The form factor and kinetic energy of an electron screened by a frozen 1s cloud, for l = 0

One particle moves in the 3D continuum with H = −½∇² + V, where V = −3/r + (−1/r − 4) exp(−8r). Its lowest state with angular momentum l = 0 is ψ, with energy E₀. Enclose the form factor F = ⟨sin(qr)/(qr)⟩ at q = 7/2 and the kinetic energy ⟨T⟩, using trial functions that are exp(−κr) times a polynomial of n terms. Bounds are rounded outwards. Widths are taken from the printed bounds; other table entries, intermediate steps and diagnostics use unrounded values.

The bound τ is rounded up, except where it multiplies another number. The table's energies E and the margin after “within” are rounded up too.

The cloud's potential is positive, so V ≥ −4/r, and the second l = 0 level is at least that Coulomb problem's, β = −2.

Take the radial trial function φ = (1 + r/8)g, with g = exp(−4r). Averages over the density g²r² are [rᵏ exp(−μr)] = 256(k + 2)!/(8 + μ)^(k + 3). Hφ = hg, with h = 7/(8r) − 59/8 − r + (−1/r − 33/8 − r/2) exp(−8r). The squared norm is 1 + 3/32 + 3/1024 = 1123/1024, while [(1 + r/8)h] = 7/2 − 465/64 − 369/512 − 3/128 − 1 − 17/32 − 195/8192 − 3/8192 = −24843/4096 ≈ −6.06519 and [h²] = 2812105/82944 ≈ 33.9037. So E ≈ −5.5305, which before rounding leaves the variance σ² ≈ 0.32841. By Temple and Eckart, φ's angle to ψ has tan θ ≤ τ = σ/(β − E) = 0.57307/3.5305 ≈ 0.16232.

Expanding ⟨ψ|A|φ⟩ about either state shows that their means differ by at most τ(Δ + Δ_ψ), where Δ and Δ_ψ are the standard deviations of A in φ and ψ. For A = sin(7r/2)/(7r/2), φ has ⟨A⟩ ≈ 0.6908 and ⟨A²⟩ ≈ 0.55158, so Δ = 0.2727. The gap limits ψ's spread: Aψ's excited part has the energy ½⟨A′²⟩, so Δ_ψ² ≤ ⟨A′²⟩/(2(β − E)) ≤ 0.6586², as |A′| ≤ 7/4. So ⟨A⟩ ≤ 0.6908 + 0.1623×(0.2727 + 0.6586) ≈ 0.8420, and likewise ⟨A⟩ ≥ 0.539.

Take A = T. For l = 0, the kinetic energy T obeys T/2 − 4/r ≥ −16, so T ≤ 2(H + 16). The error δ = φ − ψ cos θ has ‖δ‖² ≤ τ²/(1 + τ²) = 0.0257 and, by Temple, ⟨δ|H − E₀|δ⟩ = E − E₀ ≤ σ²/(β − E) = 0.09303. So ⟨δ|T|δ⟩ ≤ 2(0.0930 + 0.0257×10.47) ≈ 0.73. In φ, ⟨A⟩ = 8456/1123 ≈ 7.530, and since √⟨A⟩ is a norm, cos θ √⟨A⟩ in ψ is within 0.851 of 2.744. That gives [3.5, 13.3].

Each row takes the round κ with the least τ, in a range set by a numerical estimate of ⟨r⟩, with round coefficients up to n = 2 and Ritz vectors beyond, all evaluated in exact rationals. The times leave out the search:
n | κ | ms | E | σ | τ | F in φ | in ψ | ⟨T⟩ in φ | in ψ
1 | 4 | 0.5 | −5.50000 | 0.752 | 0.215 | 0.7045 | [0.505, 0.904] | 8.000 | [2.9, 16.3]
2 | 4 | 0.8 | −5.53049 | 0.573 | 0.163 | 0.6908 | [0.539, 0.842] | 7.530 | [3.5, 13.3]
3 | 13/3 | 2 | −5.56172 | 0.0360 | 0.0102 | 0.6519 | [0.642, 0.662] | 6.674 | [6.40, 6.96]
4 | no smaller τ found | – | – | – | – | – | – | – | –
6 | 5 | 6 | −5.56180 | 0.0102 | 0.00286 | 0.6516 | [0.6488, 0.6544] | 6.670 | [6.59, 6.75]
8 | 11/2 | 10 | −5.56180 | 0.00103 | 0.000291 | 0.65161 | [0.65132, 0.65189] | 6.670 | [6.662, 6.678]
12 | 6 | 18 | −5.56180 | 7.26×10⁻⁵ | 2.04×10⁻⁵ | 0.651607 | [0.651587, 0.651627] | 6.6700 | [6.6694, 6.6706]

The last intervals are 0.0061% and 0.018% of their middles wide. Finite differences (uncertified) give F = 0.6516 and ⟨T⟩ = 6.670, and the rest of the spectrum from −1.23, so β keeps 82% of the gap. The worked φ's true tan θ is 0.071, against 0.17. For F, the true Δ_ψ is 0.300, against the last row's bound of 0.656.